Quantum free energy of a tilted quartic well at T = 1/2

With ħ and Boltzmann's constant 1, H = p²/2 + V on the whole line, and V = (1/2)x⁴ + (1/2)x. Bound F = −T ln Z, where Z = tr e^(−H/T).

Bounds are rounded outwards (lower ones down, upper ones up), and the gaps between them come from the printed numbers, unless stated otherwise.

Take a Gaussian state centred at −1/4 with variances 7/20 in x and 5/6 in p. By Wick, ⟨x⁴⟩ ≈ 0.50266, so ⟨H⟩ ≈ 0.4167 + 0.2513 − 0.1250 ≈ 0.5430. The variances' product is (n + ½)² = 7/24, and that Bose occupation n gives the entropy S = (n + 1)ln(n + 1) − n ln n ≈ 0.1697. Any state has ⟨H⟩ − TS ≥ F (Gibbs–Bogoliubov), so F ≤ 0.4582.

Oscillator states |n⟩ of frequency 3/2 about −1/4 have ⟨H⟩ = (1/3)n² + (29/24)n + 739/1536, whose lowest values are 0.481, 2.023, 4.231, 7.106, 10.648. By Peierls's inequality their Boltzmann factors sum to at most Z, so all those with n ≤ 39 together give F ≤ 0.4585.

From below, V = (2/3)x² + (1/2)x − 2/9 + P with P = (1/2)(x² − 2/3)² ≥ 0. Dropping P lowers every level, and leaves a harmonic well with floor −91/288 at −3/8 and ω² = 4/3. The floor plus T ln(2 sinh(ω/2T)), about −0.3160 + 0.5250, gives F ≥ 0.2090.

Golden–Thompson, tr e^(A+B) ≤ tr e^A e^B, puts F above its classical value: Z ≤ √(T/2π) ∫e^(−V/T). The first factor is 0.2821, and interval arithmetic puts the integral at most 2.1387, so F ≥ 0.2526. Keeping ω²(x + 1/3)²/2 with the kinetic energy, for ω = 4/3, Mehler's kernel gives Z ≤ √(ω/(2π sinh(ω/T))) ∫exp((κ(x + 1/3)² − V)/T) with κ = ω²/2 − Tω tanh(ω/2T) ≈ 0.3088. The first factor is 0.17214, and with κ unrounded the integral is at most 2.6551, so F ≥ 0.3914.

Jensen's inequality for paths about their centroid (Feynman–Hibbs) smears V with variance 1/(12T) = 1/6 into (1/2)x⁴ + (1/2)x² + (1/2)x + 1/24. The same formula then bounds Z from below, with an integral of at least 1.4134, so F ≤ 0.4598. Binding paths to their centroid with frequency ω = 3/2 (Feynman–Kleinert) cuts the variance to v = (T/ω²)(u coth u − 1) ≈ 0.14604, where u = ω/2T, and adds T ln(sinh u/u) − ω²v/2 ≈ 0.01086. The potential is then about 0.5x⁴ + 0.4381x² + 0.5x + 0.04285. Unrounded, it gives an integral of at least 1.4594, so F ≤ 0.4438.

Another split, picked for its gap in a larger basis, is V = (5/2)x² + (1/2)x − 25/8 + P with P = (1/2)(x² − 5/2)². Now keep P, and let Π project on the harmonic well's lowest states. The levels of ΠHΠ bound F from above. Replacing P by the smaller PΠ(ΠPΠ)⁻¹ΠP (Bazley–Fox) bounds it from below, and changes only finitely many harmonic levels, so the rest sum exactly. Gaps are relative to the estimated mean energy above V's minimum, Δ ≈ 0.784.
states | F ≥ | F ≤ | gap/Δ | time
2 | 0.379 | 0.545 | 21% | <0.01 s
4 | 0.4361 | 0.4379 | 0.23% | <0.01 s
6 | 0.43638 | 0.43710 | 0.092% | <0.01 s
8 | 0.436469 | 0.436502 | 0.0042% | <0.01 s
12 | 0.4364754 | 0.4364763 | 0.00011% | <0.01 s
With 8 states the first levels lie in [0.4652, 0.4653], [1.8909, 1.8912], [3.717, 3.719], [5.813, 5.816], [8.10, 8.22]. With the first split, 12 states would leave an unrounded gap of 0.011% of Δ.

These are the bounds on F over a range of temperatures, with each simple method's parameters chosen anew.
T | harmonic: F ≥ | classical: F ≥ | Mehler: F ≥ | 12 states | Gaussian: F ≤ | Peierls: F ≤ | Hibbs: F ≤ | Kleinert: F ≤
2 | −1.215 | −0.781 | −0.721 | [−0.695, −0.694] | −0.601 | −0.633 | −0.693 | −0.693
1 | −0.101 | 0.091 | 0.183 | [0.215, 0.216] | 0.260 | 0.251 | 0.222 | 0.218
1/2 | 0.209 | 0.252 | 0.391 | [0.436, 0.437] | 0.459 | 0.459 | 0.460 | 0.444
1/4 | 0.258 | 0.184 | 0.398 | [0.464, 0.465] | 0.482 | 0.481 | 0.569 | 0.477
1/8 | 0.263 | 0.067 | 0.374 | [0.465, 0.466] | 0.482 | 0.482 | 0.985 | 0.481